Casimir bounds for Mn₆ as a face-sharing double cubane

Sites 1, 2 are Mn³⁺ (s = 2); sites 3, 4, 5, 6 are Mn⁴⁺ (s = 3/2). H = Σ J Sᵢ·Sⱼ over 11 bonds (model values, cm⁻¹):
J = 20 on 1–3, 1–4, 1–5, 1–6, 2–3, 2–4, 2–5, 2–6
J = −10 on 3–4, 5–6
J = −8 on 1–2
Bound E₀, the lowest of its 6400 energies, by splitting H into solvable pieces.

Bounds are rounded outwards (lower ones down, upper ones up). Gaps come from the printed bounds.

If H is a sum of pieces, E₀ is at least the sum of their lowest eigenvalues. S(A) sums the spins on the sites A, so S(A)² = Σ s(s+1) + 2Σ Sᵢ·Sⱼ. Two such spins of sizes a and b, coupled to c (written a ⊗ b → c), have S(A)·S(B) = [c(c+1) − a(a+1) − b(b+1)]/2. Images are under the 16 symmetries generated by (5 6), (3 4), (3 5)(4 6) and (1 2).

Minimizing each bond, E₀ ≥ −8×2×2 − 8×20×(3/2)×(2 + 1) − 2×10×(3/2)×(3/2) = −797. That would need S₁·S(3,4,5,6) = −4×4.5 = −18, below its minimum −14.

A star is a site with some of its neighbours. A linear program shares the couplings among stars:
  20 S₁·S(3,4,5,6) ≥ −20×2×(6 + 1) = −280; likewise S₂·S(3,4,5,6)
  −8 S₁·S₂ ≥ −8×2×2 = −32
  −10 S₃·S₄ ≥ −10×(3/2)×(3/2) = −22.5; likewise S₅·S₆
So E₀ ≥ −2×280 − 32 − 2×22.5 = −637.

Any state's mean energy bounds E₀ from above. A collinear state with 3, 4, 5, 6 down satisfies every bond and gives −8×60 − 32 − 2×22.5 = −557. In a coupled state Sᵢ acts as gᵢS(A) (projection theorem), with g = 1 at first. Joining A to B adds the energy K times the product S(A)·S(B), where K = Σ J gᵢgⱼ over the bonds between them:
  Align S(1,2) to 4: g = 1/2, inner bonds −8×4 = −32.
  Align S(3,4,5,6) to 6: g = 1/4, inner bonds −2×10×2.25 = −45.
  S(1,2) with S(3,4,5,6), 4 ⊗ 6 → 2: product (6 − 20 − 42)/2 = −28, K = 8×20×(1/4)×(1/2) = 20, energy −560.
So E₀ ≤ −32 − 45 − 560 = −637, with S = 2.

method | certified E₀ | relative gap to −637.00
11 bonds | ≥ −797.00 | 25%
+ 68 stars | ≥ −637.00 | 0
SDP, ⟨O†O⟩ ≥ 0 for O linear in the spins (4 moments, <0.1 s) | ≥ −881.95 | 38%
SDP, O quadratic (24 moments, <0.1 s) | ≥ −637.001 | <0.001%
collinear | ≤ −557.00 | 13%
coupled | ≤ −637.00 | 0

The bounds meet: E₀ = −637 cm⁻¹ exactly, and the coupled state minimizes every piece of the last split at once.